Two electrons and a fixed charge of −0.5 in a trap, lowest ³Pᵉ state: a lower bound from the local energy, built term by term

Electrons 1 and 2 move around a fixed centre of charge −0.5. Their distances from it are a and b, and from each other u, and ∇ acts on the coordinates of both. A harmonic trap of frequency 0.5 pulls both towards the centre. E is the lowest level with orbital angular momentum 1 and even parity. In atomic units
  H = −∇²/2 + V, with V = 1/(2a) + 1/(2b) + 1/u + a²/8 + b²/8.
A large variational calculation gives E ≈ 3.35544 (computed). The task is to prove a lower bound without a basis set.

Use Hylleraas's coordinates s = a + b, t = a − b and u. Let p = ab, and let c = (a² + b² − u²)/(2ab) be the cosine of the angle at the centre. So V = 1/u + s/(2p) + s²/16 + t²/16, and the configurations are |t| ≤ u ≤ s. The Cartesian coordinates x₁, y₁, x₂, y₂ are measured from the centre. The lowest state with angular momentum 0 about the z axis is unique and has no nodes beyond those that its symmetry forces, so it is χ times a function of s, t and u that is even in t, where χ = x₁y₂ − y₁x₂. As ∇²χ = 0, ∇²(χf) = χΔf, where Δf = ∇²f + 2∇χ·∇f/χ. Then
  |∇s|² = 2, |∇t|² = 2, |∇u|² = 2, ∇s·∇t = 0, ∇s·∇u = s(1 − c)/u, ∇t·∇u = t(1 + c)/u, Δs = 4s/p, Δt = −4t/p, Δu = 8/u.

The local energy of φ = χ exp(−S) is
  W = Hφ/φ = V + ΔS/2 − |∇S|²/2.
For any state ψ of this form, integration by parts gives ⟨ψ|H − W|ψ⟩ = ∫|∇ψ − ψ∇φ/φ|²/2 ≥ 0, so E ≥ inf W (Barta's inequality). Here S must be finite inside the region. It may have cusps, but no kink across a surface, which would add a delta function to W. W is concave in the coefficients of S, so optimizing them is a convex problem with one constraint for each configuration, and only a few constraints are active. Adding a multiple of f to S changes W at the rate Δf/2 − ∇S·∇f. It can raise the best bound by at most its coefficient times the sum of these rates, weighted by the active constraints' Lagrange multipliers. Limits are for ε → 0⁺. Where W diverges, the constraint is that its leading coefficient is not negative, and the rates are those of that coefficient. The rates use the printed coefficients. Multipliers and optimized values are only computed. The multipliers add up to 1, apart from those where W diverges, and negligible ones are left out. “Proved” means that W ≥ the bound, with its denominators cleared, was verified rigorously for all configurations by Bernstein subdivision. Proved bounds are rounded down, and the gaps and their percentages come from the bounds and E as printed.

Start with S = αs + βu + γ(a² + b²), for which
  W = (4β + 1)/u + 10γ − β² + (4α + 1)s/(2p) + s²/16 + t²/16 − (α + γa + γb)² − (γa − γb)² − βs(1 − c)(α + γa + γb)/u − βt(1 + c)(γa − γb)/u.
With γ = 0.25, β = −0.11 and α = −0.1, E ≥ 3.303 is proved, which leaves a gap of 0.052 to the computed E.
At the optimum, the active constraints are:
  (1) s = 4.4, t = 0, u = 3.24 (95° apart as seen from the centre): multiplier 1
  (2) s = 1/ε, t = 0, u = 1/ε (both far away, in line on opposite sides of the centre): ε²W → 1/16 − γ², multiplier 4
Constraint (1) lies on t = 0, where
  W = −β²(s² − u²)/s² + 2(4α + 1)/s + (4β + 1)/u + 10γ + s²/16 − (α + βu/s + γs)².

Each new term comes from a scan of simple ones, with constants sized from the variational wave function. Every candidate in turn is added, with all the coefficients roughly optimized, and one is picked by how much of the gap it closes, with a penalty for a long Δf. The other candidates shown are sampled afterwards, favouring those that gain, but leaving out any that beat it or nearly tie. Pairs of the candidates shown are tried too, though some may be skipped. A pair is kept only if it looks clearly better than those tried that include the term picked and have no tiny coefficient. The search also tries dropping a term that it added earlier, or changing any constant in it. These tries are reported only when they are adopted.

Round 1. About 100 candidates are tried for a term δf, including these:
  f = u², Δf = 20.
  f = ln(20 + a²) + ln(20 + b²), Δf = 10/(20 + a²) − 4a²/(20 + a²)² + 10/(20 + b²) − 4b²/(20 + b²)².
  f = t²/(s + u), Δf = 4(s²u − 4st² − 7t²u)/(u(s + u)(s² − t²)).
  f = t²/(10 + u)², Δf = 4/(10 + u)² − 8t²/(p(10 + u)²) − 8t²(3 + c)/(u(10 + u)³) + 12t²/(10 + u)⁴.
  f = t²/(10 + s)³, Δf = 4/(10 + s)³ − 8t²/(p(10 + s)³) − 12st²/(p(10 + s)⁴) + 24t²/(10 + s)⁵.
  f = u²/(10 + u), Δf = 20/(10 + u) − 16u/(10 + u)² + 4u²/(10 + u)³.
One more from the sample is left out, because its weighted sum of rates is unreliable.
With all the coefficients optimized again:
  f | rates at (1), (2) | weighted sum | best δ | bound
  u² | 1.9, −1 | −2.1 | no gain (meaning under about 1% of what is left to gain)
  ln(20 + a²) + ln(20 + b²) | 0.046, 0 | 0.046 | 0.56 | 3.331
  t²/(s + u) | 0.26, 0 | 0.26 | 0.062 | 3.322
  t²/(10 + u)² | 0.011, 0 | 0.011 | 1.2 | 3.319
  t²/(10 + s)³ | 0.00067, 0 | 0.00067 | 25 | 3.322
  u²/(10 + u) | 0.078, 0 | 0.078 | 0.23 | 3.324
Keep ln(20 + a²) + ln(20 + b²), so that S = αs + βu + γ(a² + b²) + δ(ln(20 + a²) + ln(20 + b²)).
With δ = 0.56, γ = 0.25, β = −0.11 and α = −0.216, E ≥ 3.33 is proved, which leaves a gap of 0.025.
At the optimum, the active constraints are:
  (1) s = 5.7, t = 0, u = 3.25 (70° apart as seen from the centre): multiplier 0.55
  (2) s = 3.3, t = 0.7, u = 3.3 (in line on opposite sides of the centre): multiplier 0.45
  (3) s = 1/ε, t = 0, u = 1/ε (both far away, in line on opposite sides of the centre): ε²W → 1/16 − γ², multiplier 0.45

Round 2. About 100 candidates are tried for a term ηf, including these:
  f = t⁴/s², Δf = 24t²/s² + 12t⁴/s⁴ − 24t⁴/(s²p).
  f = u²/(10 + s), Δf = 20/(10 + s) − 4s(1 − c)/(10 + s)² − 4su²/(p(10 + s)²) + 4u²/(10 + s)³.
  f = ln(3 + u), Δf = 8/(u(3 + u)) − 2/(3 + u)².
  f = st²/(100 + s² + t²), Δf = 4s/(100 + s² + t²) − 4st²/(p(100 + s² + t²)) − 32st²/(100 + s² + t²)² − 8s³t²/(p(100 + s² + t²)²) + 8st⁴/(p(100 + s² + t²)²) + 16s³t²/(100 + s² + t²)³ + 16st⁴/(100 + s² + t²)³.
  f = t²u/(2 + s)², Δf = 4t²(3 + c)/(u(2 + s)²) + 4u/(2 + s)² − 8t²u/(p(2 + s)²) + 4st²(c − 1)/(u(2 + s)³) − 8st²u/(p(2 + s)³) + 12t²u/(2 + s)⁴.
  f = t²u/(10 + s)³, Δf = 4t²(3 + c)/(u(10 + s)³) + 4u/(10 + s)³ − 8t²u/(p(10 + s)³) + 6st²(c − 1)/(u(10 + s)⁴) − 12st²u/(p(10 + s)⁴) + 24t²u/(10 + s)⁵.
  f = t², Δf = 4 − 8t²/p.
With all the coefficients optimized again:
  f | rates at (1), (2), (3) | weighted sum | best η | bound
  t⁴/s² | 0, 0.42, 0 | 0.19 | no gain
  u²/(10 + s) | 0.13, 0.027, 0 | 0.084 | 0.042 | 3.3343
  ln(3 + u) | −0.035, −0.017, 0 | −0.027 | −0.75 | 3.3494
  st²/(100 + s² + t²) | 0.086, 0.024, 0 | 0.058 | 0.047 | 3.3333
  t²u/(2 + s)² | 0.11, 0.055, 0 | 0.085 | 0.0093 | 3.3314
  t²u/(10 + s)³ | 0.0017, 0.00076, 0 | 0.0013 | 0.70 | 3.3316
  t² | 2, 0.72, 0 | 1.4 | no gain
Keep ln(3 + u), so that S = αs + βu + γ(a² + b²) + δ(ln(20 + a²) + ln(20 + b²)) + η ln(3 + u).
With η = −0.748, δ = 0.53, γ = 0.25, β = −0.0006 and α = −0.2094, E ≥ 3.3492 is proved, which leaves a gap of 0.0062.
At the optimum, the active constraints are:
  (1) s = 5.4, t = 0, u = 3.7 (87° apart as seen from the centre): multiplier 0.72
  (2) s = 2.7, t = 0, u = 2.7 (in line on opposite sides of the centre): multiplier 0.28
  (3) s = 1/ε, t = 0, u = 1/ε (both far away, in line on opposite sides of the centre): ε²W → 1/16 − γ², multiplier 0.65
  (4) s = 2 + ε, t = 0, u = ε (electrons 1 and 2 together): εW → 4β + 4η/3 + 1, multiplier 0.026
Constraint (2) lies on s = u, t = 0, where
  W = (8α + 4β + 3)/u + 10γ + u²/16 + 10δ/(20 + 0.25u²) − δu²/(20 + 0.25u²)² + 4η/(u(3 + u)) − η/(3 + u)² − (α + β + γu + δu/(20 + 0.25u²) + η/(3 + u))².

Round 3. About 90 candidates are tried for a term ζf, including these:
  f = u/(5 + s)², Δf = 8/(u(5 + s)²) − 4s(1 − c)/(u(5 + s)³) − 8su/(p(5 + s)³) + 12u/(5 + s)⁴.
  f = 1/(3 + s + u), Δf = −8/(u(3 + s + u)²) − 4s/(p(3 + s + u)²) + 8/(3 + s + u)³ + 4s(1 − c)/(u(3 + s + u)³).
  f = u³/s, Δf = 6u(5 + c)/s + 4u³/s³ − 4u³/(sp).
  f = t²/(s + u).
  f = t²/(3 + u)², Δf = 4/(3 + u)² − 8t²/(p(3 + u)²) − 8t²(3 + c)/(u(3 + u)³) + 12t²/(3 + u)⁴.
  f = u²/s, Δf = 4(4 + c)/s + 4u²/s³ − 4u²/(sp).
With all the coefficients optimized again:
  f | rates at (1), (2), (3), (4) | weighted sum | best ζ | bound
  u/(5 + s)² | 0.0014, −0.018, 0, 0.082 | −0.0019 | no gain
  1/(3 + s + u) | 0.0124, −0.0269, 0, −0.16 | −0.0028 | no gain
  u³/s | 1.3, 1.7, −1, 0 | 0.76 | no gain
  t²/(s + u) | 0.22, 0.37, 0, 0 | 0.26 | 0.0069 | 3.3506
  t²/(3 + u)² | 0.045, 0.062, 0, 0 | 0.050 | 0.061 | 3.3513
  u²/s | 0.048, −0.80, 0, 0 | −0.19 | −0.0028 | 3.3499
Keep t²/(3 + u)², so that S = αs + βu + γ(a² + b²) + δ(ln(20 + a²) + ln(20 + b²)) + η ln(3 + u) + ζt²/(3 + u)².
With ζ = 0.06, η = −0.74, δ = 0.5, γ = 0.25, β = −0.0033 and α = −0.2033, E ≥ 3.3512 is proved, which leaves a gap of 0.0042.
At the optimum, the active constraints are:
  (1) s = 3.93, t = 1.34, u = 3.93 (in line on opposite sides of the centre): multiplier 0.51
  (2) s = 5.32, t = 0, u = 3.14 (72° apart as seen from the centre): multiplier 0.44
  (3) s = 5.9, t = 1, u = 1 (in line on the same side of the centre): multiplier 0.05
  (4) s = 1/ε, t = 0, u = 1/ε (both far away, in line on opposite sides of the centre): ε²W → 1/16 − γ², multiplier 0.67
  (5) s = 2 + ε, t = 0, u = ε (electrons 1 and 2 together): εW → 4β + 4η/3 + 1, multiplier 0.0064

Round 4. About 80 candidates are tried for a term κf, including these:
  f = su²/(100 + s² + t²).
  f = t²/(5 + s)³, Δf = 4/(5 + s)³ − 8t²/(p(5 + s)³) − 12st²/(p(5 + s)⁴) + 24t²/(5 + s)⁵.
  f = t²/(2 + s)³, Δf = 4/(2 + s)³ − 8t²/(p(2 + s)³) − 12st²/(p(2 + s)⁴) + 24t²/(2 + s)⁵.
  f = u²/(s + u), Δf = 4(5s² − 4su − 3t²)/((s + u)(s² − t²)).
With all the coefficients optimized again:
  f | rates at (1), (2), (3), (4), (5) | weighted sum | best κ | bound
  su²/(100 + s² + t²) | 0.11, 0.081, 0.41, 0, 0 | 0.11 | 0.015 | 3.3526
  t²/(5 + s)³ | −0.0031, 0.0018, 0.0013, 0, 0 | −0.00072 | −0.44 | 3.3515
  t²/(2 + s)³ | −0.010, 0.0051, 0.0039, 0, 0 | −0.0027 | −0.12 | 3.3516
  u²/(s + u) | −0.56, 0.22, 1.3, 0, 0 | −0.12 | −0.016 | 3.3530
Keep u²/(s + u), so that S = αs + βu + γ(a² + b²) + δ(ln(20 + a²) + ln(20 + b²)) + η ln(3 + u) + ζt²/(3 + u)² + κu²/(s + u).
With κ = −0.016, ζ = 0.06, η = −0.795, δ = 0.52, γ = 0.25, β = 0.0152 and α = −0.2103, E ≥ 3.3529 is proved, which leaves a gap of 0.0025.

So far, S = −0.2103s + 0.0152u + 0.25(a² + b²) + 0.52(ln(20 + a²) + ln(20 + b²)) − 0.795 ln(3 + u) + 0.06t²/(3 + u)² − 0.016u²/(s + u)
gives E ≥ 3.3529. The gap is 4.8% of the first one. Optimized, all the terms give 3.3530, and leaving out one that was added earlier would give:
  without ln(20 + a²) + ln(20 + b²): 3.335
  without ln(3 + u): 3.333
  without t²/(3 + u)²: 3.3502

The search went further. Those steps are left out, as each gained little or was not proved, but they did lead to a better bound. The best one proved is E ≥ 3.353, which leaves a gap of 0.0024, and comes from
  S = −0.21s + 0.0157u + 0.25(a² + b²) + 0.52(ln(20 + a²) + ln(20 + b²)) − 0.793 ln(3 + u) + 0.062t²/(3 + u)² − 0.015u²/(s + u) − 0.004 ln(5 + u²).